A moment hierarchy for spins 1/2 on a 21-site fragment of the kagome lattice

All 21 sites have spin s = 1/2. H = Σ J Sᵢ·Sⱼ over 33 bonds:
J = 1 on the path 7–8–…–12, 1–2, 1–5, 2–3, 2–5, 3–4, 3–6, 4–6, 5–8, 5–9, 6–10, 6–11, 7–13, 8–13, 9–14, 10–14, 11–15, 12–15, 13–16, 14–17, 14–18, 15–19, 16–17, 16–20, 17–18, 17–20, 18–19, 18–21, 19–21
It has 2,097,152 states and 6 site symmetries. Enclose its ground-state energy E₀.

Bounds are rounded outwards (lower ones down, upper ones up). Gaps and percentages come from the printed bounds.

Luttinger–Tisza. As a matrix, J + diag(μ) ⪰ 0 for μ = 1 on {1,4,7,12,20,21} and 2 on {2,3,5,6,8,9,10,11,13…19}. Then H + ½Σ μSᵢ² is a sum of squares, and E₀ ≥ −½Σ μ s(s+1) = −½(6×1×0.75 + 15×2×0.75) ≥ −13.5000. With s² instead, unentangled states have ⟨H⟩ ≥ −4.5000.

Or split H into solvable pieces and their symmetry images, and add up the minima. S(A) sums the spins on the sites A:
  0.5 S(1,2,5)² ≥ 0.5×(1/2)×(3/2) = 0.375; likewise S(3,4,6)², S(7,8,13)², S(11,12,15)², S(16,17,20)² and S(18,19,21)²
  0.5 S(5,8,9)² ≥ 0.5×(1/2)×(3/2) = 0.375; likewise S(6,10,11)² and S(14,17,18)²
  0.5 S(9,10,14)² ≥ 0.5×(1/2)×(3/2) = 0.375
  S₂·S₃ ≥ −(1/2)×(1/2 + 1) = −0.75; likewise S₁₃·S₁₆ and S₁₅·S₁₉
Subtract the squares' s(s+1) terms, 15×0.75 = 11.25. So E₀ ≥ 6×0.375 + 3×0.375 + 0.375 − 3×0.75 − 11.25 = −9.75. Luttinger–Tisza's optimum would make 0.5 S(1,2,5)² ≈ 0.00, below its minimum.

Singlets on 1–5, 3–4, 6–10, 7–13, 8–9, 11–12, 14–17, 15–19, 16–20, 18–21 give E₀ ≤ −10×0.75 = −7.5.

Matrix-product states of spin 1/2 keeping 10, 30, 100 and 300 multiplets (4 s) certify E₀ ≤ −8.5906, −8.6125, −8.6139 and −8.6139. From below, minimize ⟨H⟩ over moments that obey ⟨O†O⟩ ≥ 0 for O in a growing span of operators, and two commutator conditions that any ground state meets. Quadratics are Sᵢ·Sⱼ, Sᵢ×Sⱼ and the symmetric traceless tensors SᵢᵃSⱼᵇ. Gaps are relative to the best trial energy, −8.6139:
  the identity and the 21 spins, which is Luttinger–Tisza with the best μ (40 moments, <0.1 s): E₀ ≥ −13.5000, gap 57%
  + quadratics on the 33 bonds (289 moments, 0.2 s): E₀ ≥ −9.3661, gap 8.7%
  + quadratics on 81 pairs within distance 2 (1201 moments, 2 s): E₀ ≥ −9.0776, gap 5.4%
  + ⟨[H, Sᵢ·Sⱼ×Sₖ]⟩ = 0 on connected sites (1201 moments, 2 s): E₀ ≥ −9.0550, gap 5.1%
  + ⟨[O†, [H, O]]⟩ ≥ 0 on bonds (1201 moments, 2 s): E₀ ≥ −9.0199, gap 4.7%
  + Sᵢ(Sⱼ·Sₖ) and Sᵢ·Sⱼ×Sₖ on connected sites (4164 moments, 30 s): E₀ ≥ −8.7657, gap 1.8%
So −0.41742 ≤ E₀/21 ≤ −0.41018. Entanglement gains at least −4.5 + 8.6139 = 4.1139, and the enclosure's width, 0.1518, is 3.7% of that.

The quadratics gain 4.4224 in reaching −9.0776. That bound falls to −9.1227 (1% of the gain lost) without Sᵢ·Sⱼ, falls to −9.2125 (3% of the gain lost) without Sᵢ×Sⱼ and falls to −9.0903 (under 1% of the gain lost) without the tensors.

Uncertified mean ⟨Sᵢ·Sⱼ⟩ in the last relaxation (trial state in brackets), for 48 of the 210 pairs:
  distance 1: −0.171 (−0.115) on 6 pairs like 1–2, −0.548 (−0.584) on 6 pairs like 1–5, −0.657 (−0.685) on 3 pairs like 2–3, 0.011 (0.006) on 6 pairs like 2–5, −0.131 (−0.100) on 3 pairs like 5–8, −0.247 (−0.247) on 6 pairs like 5–9, −0.225 (−0.205) on 3 pairs like 9–10
  distance 2: 0.091 (0.071) on 6 pairs like 1–3
  distance 3: −0.118 (−0.061) on 3 pairs like 1–4
  distance 4: 0.020 (0.009) on 6 pairs like 1–11
The pieces' gap of 13% arises as the trial state's unrounded correlations give 0.5 S(1,2,5)² ≈ 0.43 against 0.375, 0.5 S(5,8,9)² ≈ 0.53 against 0.375, 0.5 S(9,10,14)² ≈ 0.51 against 0.375 and S₂·S₃ ≈ −0.68 against −0.75.

With ⟨H⟩ at most the trial energy, quadratics and commutators certify that in any ground state ⟨Sᵢ·Sⱼ⟩, averaged over the 6 pairs like 2–5, is in [−0.306, 0.151], which leaves its sign open. Likewise S(S+1) ≤ 9.4, so the total spin is at most 5/2.